Band minimum with Rashba spin–orbit coupling and a Zeeman term, in a rectangular lattice with plane group pm

A spin-½ particle in the infinite plane has H = p² + 1.5 p₁σy − 1.5 p₂σx + σz + V, where p₁ and p₂ are the components of −i∇ along ∇x and across it (on the side of ∇y), and

V = 0.4 C₁ + 0.4 C₂ − 0.8 C₃
C₁ = cos y
C₂ = sin y
C₃ = cos x sin y

The coordinates are the phases bᵢ·r of the cell's reciprocal basis, so ∇² = ∂x² + 2∂y², with energies in units of ħ²b₁²/2m. Reciprocal vectors G = (h, j) have integer entries, and |G|² = h² + 2j². Bound its least energy E₁ over all Bloch vectors. Γ is the point k = 0.

Bounds are rounded outwards (lower ones down, upper ones up), and squared distances are rounded up. Percentages come from the printed numbers.

Term by term V ≥ −(0.4×1 + 0.4×1 + 0.8×1) = −1.6, and subdividing the cell proves V ≥ v = −1.27. First bound E₀, the least energy of p² + V, whose eigenfunction is positive and so fully symmetric.

function | t = p² | mean square
f₁ = 1 | 0 | 1
f₂ = cos x | 1 | 1/2
f₃ = cos y | 2 | 1/2
f₄ = sin y | 2 | 1/2
f₅ = cos x sin y | 3 | 1/4
f₆ = cos 2x | 4 | 1/2
f₇ = cos 2y | 8 | 1/2
f₈ = cos x cos 2y | 9 | 1/4
f₉ = cos x sin 2y | 9 | 1/4
f₁₀ = cos 2x cos 2y | 12 | 1/4

C₁f₁ = f₃
C₂f₁ = f₄
C₃f₁ = f₅
Vf₁ = 0.4 f₃ + 0.4 f₄ − 0.8 f₅
C₁f₅ = (1/2) f₉
C₂f₅ = (1/2) f₂ − (1/2) f₈
C₃f₅ = (1/4) f₁ + (1/4) f₆ − (1/4) f₇ − (1/4) f₁₀
Vf₅ = −0.2 f₁ + 0.2 f₂ − 0.2 f₆ + 0.2 f₇ − 0.2 f₈ + 0.2 f₉ + 0.2 f₁₀

Orthogonal to f₁ and f₅, p² + V ≥ t + v ≥ 1 − 1.27 = −0.27. So E = −0.307 is a lower bound if the Schur complement of p² + V − E on f₁ and f₅ is nonnegative. Each other function lowers that by at most the product of its couplings over t + v − E, which leaves [[a, b], [b, c]], with
a = 0.307 − 0.16/1.037 ≥ 0.1527
c = 0.82675 − 0.02/0.037 − 0.02/3.037 − 0.02/7.037 − 0.02/8.037 − 0.01/11.037 ≥ 0.2733
b = −0.2
As a > 0 and ac ≥ b², E₀ ≥ −0.307. From above, f₁ + u f₅ has energy (−0.4 u + 0.75 u²)/(1 + 0.25 u²), and u = 0.26 gives E₀ ≤ −0.052. More functions give −0.136 ≤ E₀ ≤ −0.135.

Without V the least energy is min [p² − √(2.25 p² + 1)] = −145/144, so E₁ ≥ −2.28. Multiplying the minimizing spinor plane wave by that eigenfunction gives E₁ ≤ E₀ − 145/144 ≤ −1.14. Completing squares, H = (p₁ + 0.75σy)² + (p₂ − 0.75σx)² − 1.125 + 1σz + V. A gauge field, even a matrix one, can't bring the kinetic energy below that of the spinor's modulus, so this diamagnetic inequality gives E₁ ≥ E₀ − 1.125 − 1 ≥ −2.27. Or give a share s of p² to the spin terms and the rest to V, and add the two parts' least energies. These rows include the best of s = 0.1, 0.2, …, 0.9:

s | spin part ≥ | lattice part ≥ | E₁ ≥
0.4 | −1.59 | −0.24 | −1.83
0.6 | −1.21 | −0.35 | −1.56
0.8 | −1.06 | −0.57 | −1.63

V's symmetries, with the spin turned to match and time reversed for each reflection, leave 1/2 of the zone, a quadrilateral with corners X = (1/2, 0), X′ = (−1/2, 0), S = (1/2, 1/2) and S′ = (−1/2, 1/2). Keep 86 spinor waves, and use H ≥ p² − 1.5 |p| − 2.27 on the rest, with |p| ≥ |G| − max |k|, in a Schur complement at energy 0.8, to get a lower matrix. Cut the domain into cells, and let μ be the lower matrix's least eigenvalue at k, which is at most the lowest band there. For any point c, μ − |k − c|² is concave in k, so its least value at the corners bounds the whole cell. With rounded entries, eight triangles give E₁ ≥ −1.43:

corners | μ there | c | squared distance to c | least difference
(0, 0), X′, (0, 1/4) | −1.30, −1.32, −1.32 | (−0.25, 0.12) | 0.10, 0.10, 0.10 | −1.42
(0, 1/4), X′, (−1/2, 1/4) | −1.32, −1.32, −1.33 | (−0.26, 0.14) | 0.10, 0.10, 0.09 | −1.42
(0, 1/4), (−1/2, 1/4), S′ | −1.32, −1.33, −1.34 | (−0.26, 0.38) | 0.11, 0.10, 0.09 | −1.43
(0, 1/4), (0, 1/2), S′ | −1.32, −1.34, −1.34 | (−0.25, 0.4) | 0.11, 0.09, 0.09 | −1.43
(0, 1/4), S, (0, 1/2) | −1.32, −1.34, −1.34 | (0.25, 0.4) | 0.11, 0.09, 0.09 | −1.43
X, (0, 0), (0, 1/4) | −1.32, −1.30, −1.32 | (0.25, 0.12) | 0.10, 0.10, 0.10 | −1.42
X, (1/2, 1/4), (0, 1/4) | −1.32, −1.33, −1.32 | (0.26, 0.14) | 0.10, 0.09, 0.10 | −1.42
(1/2, 1/4), S, (0, 1/4) | −1.33, −1.34, −1.32 | (0.26, 0.38) | 0.10, 0.09, 0.11 | −1.43

Ritz's value at (−5/16, 1/2), found by the bisection below, gives E₁ ≤ −1.33582. The slack is the distance to the best upper bound, as a share of E₀ − E₁ ≈ 1.20. Now bisect the worst cell repeatedly, each half keeping its parent's bound if that is better. Here the corner values and distances aren't rounded.

method | E₁ ≥ | slack | time
diamagnetic | −2.27 | 78% | –
sharing, s = 0.6 | −1.56 | 19% | –
two triangles | −1.71 | 31% | 16 ms
eight triangles | −1.420 | 7.0% | 91 ms
30 triangles | −1.357 | 1.8% | 0.4 s
120 triangles | −1.3376 | 0.15% | 1.6 s
500 triangles | −1.33647 | 0.054% | 6.8 s

So −1.33647 ≤ E₁ ≤ −1.33582. At Γ the band is at least −1.298, so the minimum isn't there. The spin terms gain between 1.19 and 1.20 times what they do without V. At other couplings:

spin–orbit terms times | E₀ − E₁ | without V | a near-best k
0.5 | [1.02, 1.03] | 1.00 | (0, 0)
1 | [1.19, 1.21] | 1.01 | (−0.31, 0.50)
1.5 | [1.79, 1.80] | 1.46 | (0, 0.50)